Weighted cluster bounds for the extended Hubbard model on the stub chain at n = 5/6

Spin-½ electrons move on an infinite one-dimensional lattice with sites A, B and C in each cell. Each cell's bonds, with the far end's cell offset in brackets, are of two types:
  α (backbone): A–B, B–A(1), with t = 1, V = 1.5
  β (stubs): A–C, with t = 0.7, V = 1.05
Coordination numbers are 3 for A, 2 for B, and 1 for C.

  H = Σ_bonds [−t T_ij + V n_i n_j] + Σ_sites U d_i,

with T_ij = Σ_σ (c†_iσ c_jσ + h.c.), n_i = n_i↑ + n_i↓ and d_i = n_i↑ n_i↓. Here U = 6. There are n = 5/6 electrons per site, or 5/2 per cell, and e is the ground-state energy per site. How well do clusters of 2 to 8 sites bound e from below?

Bounds are rounded outwards (lower ones down, upper ones up), and levels are rounded down unless marked “about”. Unless stated otherwise, gaps and percentages come from the printed numbers.

Single bonds. Sharing each site's terms equally among its bonds writes H − μ Σ n_i, with μ = 2.3, as a sum of two-site operators h.
  α, 2 per cell (1 = A, 2 = B): h = −T_12 + 1.5 n_1 n_2 + 2 d_1 + 3 d_2 − (23/30) n_1 − 1.15 n_2. Its covalent and two ionic singlets form [[−5/12, −√2, −√2], [−√2, 7/15, 0], [−√2, 0, 0.7]]. With N = 0 to 4 electrons the lowest levels are 0, −1.9766, −1.9803, 1.5785 and 43/6.
  β, 1 per cell (1 = A, 2 = C): h = −0.7 T_12 + 1.05 n_1 n_2 + 2 d_1 + 6 d_2 − (23/30) n_1 − 2.3 n_2. Its covalent and two ionic singlets form [[−121/60, −0.7√2, −0.7√2], [−0.7√2, 7/15, 0], [−0.7√2, 0, 1.4]]. The levels are 0, −23/15 − (1/30)√970 ≥ −2.5715, −2.5840, 1.5 − (1/30)√1810 ≥ 0.0818 and 91/15.
A cell has ⟨Σ n_i⟩ = 2.5, so e ≥ [2 × (−1.9803) − 2.584 + 2.3 × 2.5]/3 ≥ −0.2649.

Upper bounds come from trial states. Uncorrelated sites, filled at random so as to minimize just the on-site terms, have energy 0.9375. A Hartree–Fock state in a quadrupled cell (local spins up to 0.49, hardly any net spin, densities that differ by up to 0.34 on equivalent sites) gives e ≤ 0.2535. Matrix-product states of bond dimension 16, 40 and 100 give e ≤ 0.1809, 0.1736 and 0.1732. A gap is the distance from a lower bound to 0.1732, relative to the energy 0.9375 − 0.1732 = 0.7643 gained over the uncorrelated sites.

Anderson's clusters. Averaging a ground state over the lattice's symmetries keeps its energy and gives equivalent terms equal means. So if a cluster operator h has the same total coefficient, for each type of term, as one cell of H − μ Σ n_i, then 3e − 2.5μ = ⟨h⟩, which is at least the lowest level λ of h over all sectors of particle number and Sᶻ. Each bound has its own best μ, and a cluster's means refer to a mixture of the lowest states of h with the right density. The table gives the lower bound on e when each total is shared equally, and when the shares are optimized. Sites are named by position, so B1 is site B of cell 1.
row | sites | shape | bonds | largest sector | equal weights | optimized | gap | seconds
(a) | A0 B0 C0 | path | 1α 1β | 9 | −0.1217 | −0.1217 | 39% | <0.1
(b) | B0 A1 B1 C1 | star | 2α 1β | 36 | 0.0567 | 0.0567 | 15% | <0.1
(c) | A0 B0 A1 B1 C1 | tree | 3α 1β | 100 | −0.0911 | 0.1011 | 9.4% | 0.2
(d) | A0 B0 A1 B1 C1 A2 | tree | 4α 1β | 400 | −0.0729 | 0.1246 | 6.4% | 0.4
(e) | A0 B0 A1 B1 C1 A2 B2 | tree | 5α 1β | 1225 | −0.0320 | 0.1340 | 5.1% | 2
(f) | B0 A1 B1 C1 A2 B2 C2 | tree | 4α 2β | 1225 | 0.0731 | 0.1212 | 6.8% | 0.9
(g) | B0 A1 B1 A2 B2 C2 A3 B3 | tree | 6α 1β | 4900 | 0.0171 | 0.1376 | 4.7% | 9
With equal weights (c), (d), (e) and (g) each lose to some smaller cluster. Optimized, (c) with 5 sites beats every equal-weight row.

Number the sites as listed, from 1. Row (c) has bonds α 12 23 34, β 35. Its optimized weights, at μ = 3.45, round to
  h = −0.39 T_12 − 0.83 T_23 − 0.78 T_34 − 0.7 T_35 − 0.26 d_1 + 6.26 d_3 + 4.3 d_2 + 1.7 d_4 + 6 d_5 + 0.02 n_1 n_2 + 2.16 n_2 n_3 + 0.82 n_3 n_4 + 1.05 n_3 n_5 + 0.2 n_1 − 3.65 n_3 − 2.58 n_2 − 0.87 n_4 − 3.45 n_5.
With 0, 1, 2, … electrons the lowest levels are about 0.00, −4.59, −7.35, −8.322, −8.322, −8.321, −7.87, −6.15, −3.21, 2.54, 13.50. The proved minimum gives e ≥ [−8.3221 + 3.45 × 2.5]/3 ≥ 0.1009. A separate certificate, not shown, has less rounded coefficients, and its own minimum over all particle numbers gives 0.1011.

Row (d) has bonds α 12 23 34 46, β 35. Its optimized weights, at μ = 3.51, round to
  h = −0.43(T_12 + T_46)/2 − 1.57(T_23 + T_34)/2 − 0.7 T_35 + 1.03(d_1 + d_6)/2 + 4.97 d_3 + 6(d_2 + d_4)/2 + 6 d_5 + 1.04(n_1 n_2 + n_4 n_6)/2 + 1.96(n_2 n_3 + n_3 n_4)/2 + 1.05 n_3 n_5 − 0.85(n_1 + n_6)/2 − 2.66 n_3 − 3.51(n_2 + n_4)/2 − 3.51 n_5.
The levels are about 0.00, −4.07, −6.68, −8.12, −8.402, −8.401, −8.16, −7.52, −6.55, −3.73, −0.72, 4.42, 13.14. The proved minimum gives e ≥ [−8.4020 + 3.51 × 2.5]/3 ≥ 0.1243. A separate certificate with less rounded coefficients gives 0.1246.

Row (e) has bonds α 12 23 34 46 67, β 35. In its certificate, at μ = 3.64, h is the sum over rows of the coefficient times the average of the operators.
operators | equal share | mean at equal shares (uncertified) | optimized coefficient, rounded
T_ij on α bonds, total −2:
  T_12 | 1/5 | 1.42 | −0.17
  T_23 | 1/5 | 0.58 | −0.68
  T_34 | 1/5 | 0.60 | −0.72
  T_46 | 1/5 | 1.02 | −0.3
  T_67 | 1/5 | 1.12 | −0.13
d_i on A, total 6:
  d_1 | 1/3 | 0.08 | 0.44
  d_3 | 1/3 | 0.01 | 4.43
  d_6 | 1/3 | 0.05 | 1.13
d_i on B, total 6:
  d_2 | 1/3 | 0.08 | 2.53
  d_4 | 1/3 | 0.06 | 3.27
  d_7 | 1/3 | 0.06 | 0.2
n_i n_j on α bonds, total 3:
  n_1 n_2 | 1/5 | 0.73 | 0.45
  n_2 n_3 | 1/5 | 0.16 | 0.82
  n_3 n_4 | 1/5 | 0.13 | 0.99
  n_4 n_6 | 1/5 | 0.45 | 0.68
  n_6 n_7 | 1/5 | 0.52 | 0.06
n_i on A, total −3.64:
  n_1 | 1/3 | 0.97 | −0.4
  n_3 | 1/3 | 0.26 | −2.58
  n_6 | 1/3 | 0.68 | −0.66
n_i on B, total −3.64:
  n_2 | 1/3 | 0.91 | −1.51
  n_4 | 1/3 | 0.84 | −2.02
  n_7 | 1/3 | 0.93 | −0.11
The terms that leave no choice add −0.7 T_35 + 6 d_5 + 1.05 n_3 n_5 − 3.64 n_5.
The levels are about 0.00, −4.09, −6.70, −8.15, −8.54, −8.700, −8.697, −8.58, −8.26, −7.59, −6.16, −3.58, −0.51, 4.39, 12.36. The proved minimum gives e ≥ [−8.6998 + 3.64 × 2.5]/3 = 0.1334. A separate certificate with less rounded coefficients gives 0.1340. Equal weights let ⟨T_12⟩ exceed ⟨T_23⟩ by 0.84, and the optimum brings both to about 0.99.

Reweighting (e) gains 0.1660, or 81% of its gap at equal weights. By the unrounded bounds of separate runs, reweighting only n_i gives 61% of that gain, only n_i n_j gives 48%, only T_ij gives 30% and only d_i gives 9%. Reweighting all but n_i gives 90%, all but n_i n_j gives 98%, all but T_ij gives 82% and all but d_i gives 78%.

The gap 0.0392 of (e) splits among the terms of H by the difference of their uncertified means:
term | coefficient per site | mean in the bound | in the best trial state | part of the gap
T_ij on α bonds | −2/3 | 0.9919 | 0.9359 | 0.037
T_ij on β bonds | −7/30 | 0.4845 | 0.4306 | 0.013
d_i on A | 2 | 0.0351 | 0.0313 | −0.008
d_i on B | 2 | 0.0814 | 0.0817 | 0.001
d_i on C | 2 | 0.0217 | 0.0186 | −0.006
n_i n_j on α bonds | 1 | 0.4265 | 0.4318 | 0.005
n_i n_j on β bonds | 0.35 | 0.5874 | 0.5785 | −0.003

Result: 0.1376 ≤ e ≤ 0.1732, a gap of 4.7%. The lower bound comes from row (g), by a separate certificate that is not shown. The best mean-field energy found, 0.2535, is too high by 0.0803 to 0.1159.